Ground state of 5 logarithmic charges on the half-line x > −6 beside 2 fixed charges

5 classical unit charges move on the half-line x > −6, with the pair energy −ln|x − x′|. Each also has the energy U(x) = x − (1/2) ln|x + 6| − (1/2) ln|x|, from a uniform field, a charge 1/2 fixed at −6 and a charge 1/2 fixed at 0. Find the lowest energy E₀, and how many charges lie on each side of 0.

Bounds, including the cost of any other n, are rounded outwards (lower ones down, upper ones up). Gaps come from the printed bounds.

With the order fixed, and the number n of charges left of 0, every term is convex, so the energy lies above its tangent plane and a stationary point is that sector's minimum. Following Stieltjes, let y = Π(x − x_i). The force on x_i from the other mobile charges is y″/(2y′), and must equal U′ = 1 − (1/2)/(x + 6) − (1/2)/x. So (x² + 6x)y″ + (−2x² − 10x + 6)y′ vanishes at all 5 zeros of y, and is a multiple of y. The leading power fixes the factor as −10x + λ, with λ still free.

Moving −10xy to the left leaves a tridiagonal eigenvalue problem for λ:
1 ↦ 10x
x ↦ 8x² − 10x + 6
x² ↦ 6x³ − 18x² + 24x
x³ ↦ 4x⁴ − 24x³ + 54x²
x⁴ ↦ 2x⁵ − 28x⁴ + 96x³
x⁵ ↦ −30x⁵ + 150x⁴
The leading minors of λ minus this matrix, by the three-term recursion, are
λ
λ² + 10λ − 60
λ³ + 28λ² − 72λ − 1080
λ⁴ + 52λ³ + 276λ² − 6048λ − 6480
λ⁵ + 80λ⁴ + 1348λ³ − 9072λ² − 148176λ + 233280
λ⁶ + 110λ⁵ + 3448λ⁴ + 15768λ³ − 503136λ² − 2397600λ + 8942400

The last has 6 real roots. Each gives a y with a different n, as isolating its zeros in interval arithmetic shows, so every sector is covered. Σx and E use the unrounded zeros.
λ | Σx | zeros | n | E, at least
−56.283 | 13.142 | 0.141, 0.752, 1.905, 3.731, 6.612 | 0 | −2.3950
−37.61 | 3.805 | −5.69, 0.201, 1.073, 2.725, 5.495 | 1 | −14.9529
−21.266 | −4.367 | −5.806, −4.898, 0.323, 1.688, 4.326 | 2 | −23.2818
−7.624 | −11.188 | −5.852, −5.195, −3.871, 0.637, 3.093 | 3 | −28.1040
2.545 | −16.272 | −5.874, −5.325, −4.282, −2.606, 1.814 | 4 | −30.082940
10.239 | −20.12 | −5.887, −5.397, −4.487, −3.109, −1.239 | 5 | −29.9125
Each sector attains its E, so −30.082940 ≤ E₀ ≤ −30.082939, with n = 4. Any other n costs at least 0.17 more. For n = 4, y ≈ x⁵ + 16.27x⁴ + 86.76x³ + 123.5x² − 268.5x − 633.2.

Cluster bounds, for comparison. Averaging over all subsets of m charges, E is 20/(m(m − 1)) times the mean energy of a subset in the weaker field tU, with t = (m − 1)/4. The same equation gives a subset's minimum. The last column is the gap per pair, relative to the unit coupling.
m | t | best positions | minimum | factor | lower bound | gap
2 | 1/4 | −5.772, −2.146 | −3.56605 | 10 | −35.661 | 56%
3 | 1/2 | −5.836, −4.491, −1.661 | −9.72097 | 10/3 | −32.404 | 23%
4 | 3/4 | −5.849, −4.989, −3.2, 1.725 | −18.51667 | 5/3 | −30.862 | 7.8%